Seven quantum particles joined as a network of 9 bonds: bounds from springs

Seven distinguishable particles of mass 1 move in the three-dimensional continuum at zero total momentum. They are bonded along 12, 16, 23, 26, 34, 35, 45, 56, 57, and H = Σpᵢ²/2mᵢ + Σ_bonds v(r), with ħ = 1. Bound the ground-state energy E for v = −1/r and v = r³.

Bounds are rounded outwards (lower ones down, upper ones up), and the constants in their formulas in the safe direction. Percentages come from the printed numbers.

If the kinetic energy is at least Σap², with each p conjugate to its bond, then E is at least the sum of the lowest levels e(a) of ap² + v. The naive split divides each particle's 1/2m equally among its bonds. Any springs kr²/2 on the bonds give a split that wastes nothing: if their ground state has ⟨r²⟩ = (3/2)D on a bond, then a = kD²/2 and p = Σₗ⟨rₗ·r⟩pₗ/⟨r²⟩ (optimized Hall–Post). In the tables D, a and e are rounded down in turn, and sums count each bond of a row. For k = 1 the normal modes' z = ω² solve (z − 3)(z⁵ − 15z⁴ + 82z³ − 198z² + 202z − 70) = 0, and are 0.740, 1.23, 3, 3.33, 4.22, 5.48, so Σω = ΣD ≈ 9.921.
bonds | naive a | D | a
12 | 1/4 + 1/6 = 5/12 | 1.105702 | 0.611288
16 | 1/4 + 1/6 = 5/12 | 1.104545 | 0.610009
23 | 1/6 + 1/6 = 1/3 | 1.112170 | 0.618461
26 | 1/6 + 1/6 = 1/3 | 1.023916 | 0.524201
34 | 1/6 + 1/4 = 5/12 | 1.105702 | 0.611288
35 | 1/6 + 1/8 = 7/24 | 0.998754 | 0.498754
45 | 1/4 + 1/8 = 3/8 | 1.082473 | 0.585873
56 | 1/8 + 1/6 = 7/24 | 1.083918 | 0.587439
57 | 1/8 + 1/2 = 5/8 | 1.303731 | 0.849857

For v = −1/r, scaling gives e(a) = −0.25/a. The best springs obey k ∝ 1/D^(3/2), solved by iteration (0.06 s) and rounded.
bond | naive e | e at k = 1 | tuned k | D | a | e
12 | −0.6000 | −0.4090 | 0.8 | 1.2194 | 0.5947 | −0.4204
16 | −0.6000 | −0.4099 | 0.81 | 1.2146 | 0.5974 | −0.4185
23 | −0.7500 | −0.4043 | 0.81 | 1.2145 | 0.5973 | −0.4186
26 | −0.7500 | −0.4770 | 0.96 | 1.0829 | 0.5628 | −0.4443
34 | −0.6000 | −0.4090 | 0.82 | 1.2029 | 0.5932 | −0.4215
35 | −0.8572 | −0.5013 | 1 | 1.0533 | 0.5547 | −0.4507
45 | −0.6667 | −0.4268 | 0.84 | 1.1829 | 0.5876 | −0.4255
56 | −0.8572 | −0.4256 | 0.84 | 1.1845 | 0.5892 | −0.4244
57 | −0.4000 | −0.2942 | 0.35 | 2.1247 | 0.7900 | −0.3165
Summing over bonds gives E ≥ −6.0811 (naive), −3.7571 (k = 1) and −3.7404 (tuned k). Parabolas α + 0.0641 kr²/2 that touch v lie above it, so envelope theory gives Σα + (3/2)Σω ≤ −4.9867 + 13.1327 × √0.0641, and E ≤ −1.6617. A Gaussian with variances sD has ⟨H⟩ ≤ 3.2832/s − 6.4561/√s, so E ≤ −3.1738 at s = 1.03. Write it as exp(−ρ²/4s). Any function of this hyperradius ρ sees at most −0.72960∇² − 26.230/ρ in 18 dimensions, the operator that reproduces those terms, so E ≤ −3.2629.
Thus −3.7404 ≤ E ≤ −3.2629. Relative to the best upper bound, the three splits fall short by 86%, 15% and 15%, and the envelope misses by 49%. Tuning the springs closes 3% of the gap left at k = 1.

For v = r³, scaling gives e(a) ≥ 3.45056 a^(3/5). The best springs obey k ∝ √D, solved by iteration (0.06 s) and rounded.
bond | naive e | e at k = 1 | tuned k | D | a | e
12 | 2.040 | 2.56824 | 0.94 | 1.143683 | 0.614765 | 2.57700
16 | 2.040 | 2.56502 | 0.94 | 1.142707 | 0.613716 | 2.57436
23 | 1.784 | 2.58628 | 0.94 | 1.152095 | 0.623841 | 2.59976
26 | 1.784 | 2.34200 | 0.9 | 1.069303 | 0.514534 | 2.31599
34 | 2.040 | 2.56824 | 0.94 | 1.145532 | 0.616754 | 2.58200
35 | 1.647 | 2.27311 | 0.89 | 1.045066 | 0.486012 | 2.23809
45 | 1.915 | 2.50363 | 0.93 | 1.122970 | 0.586393 | 2.50497
56 | 1.647 | 2.50765 | 0.93 | 1.125118 | 0.588639 | 2.51072
57 | 2.602 | 3.12965 | 1 | 1.307884 | 0.855280 | 3.14162
Summing over bonds gives E ≥ 17.499 (naive), 23.04382 (k = 1) and 23.04451 (tuned k). Parabolas α + 3.15 kr²/2 that touch v lie below it, so envelope theory gives Σα + (3/2)Σω ≥ −4.263 + 14.400 × √3.15, and E ≥ 21.294. A Gaussian with variances sD has ⟨H⟩ ≤ 3.6001/s + 69.963 s^(3/2), so E ≤ 23.122 at s = 0.26. Functions of its hyperradius see at most −0.80003∇² + 0.88005 ρ³ in 18 dimensions, so E ≤ 23.103.
Thus 23.04451 ≤ E ≤ 23.103. Relative to the best upper bound, the three splits fall short by 24%, 0.26% and 0.25%, and the envelope misses by 7.8%. Tuning the springs closes 1% of the gap left at k = 1.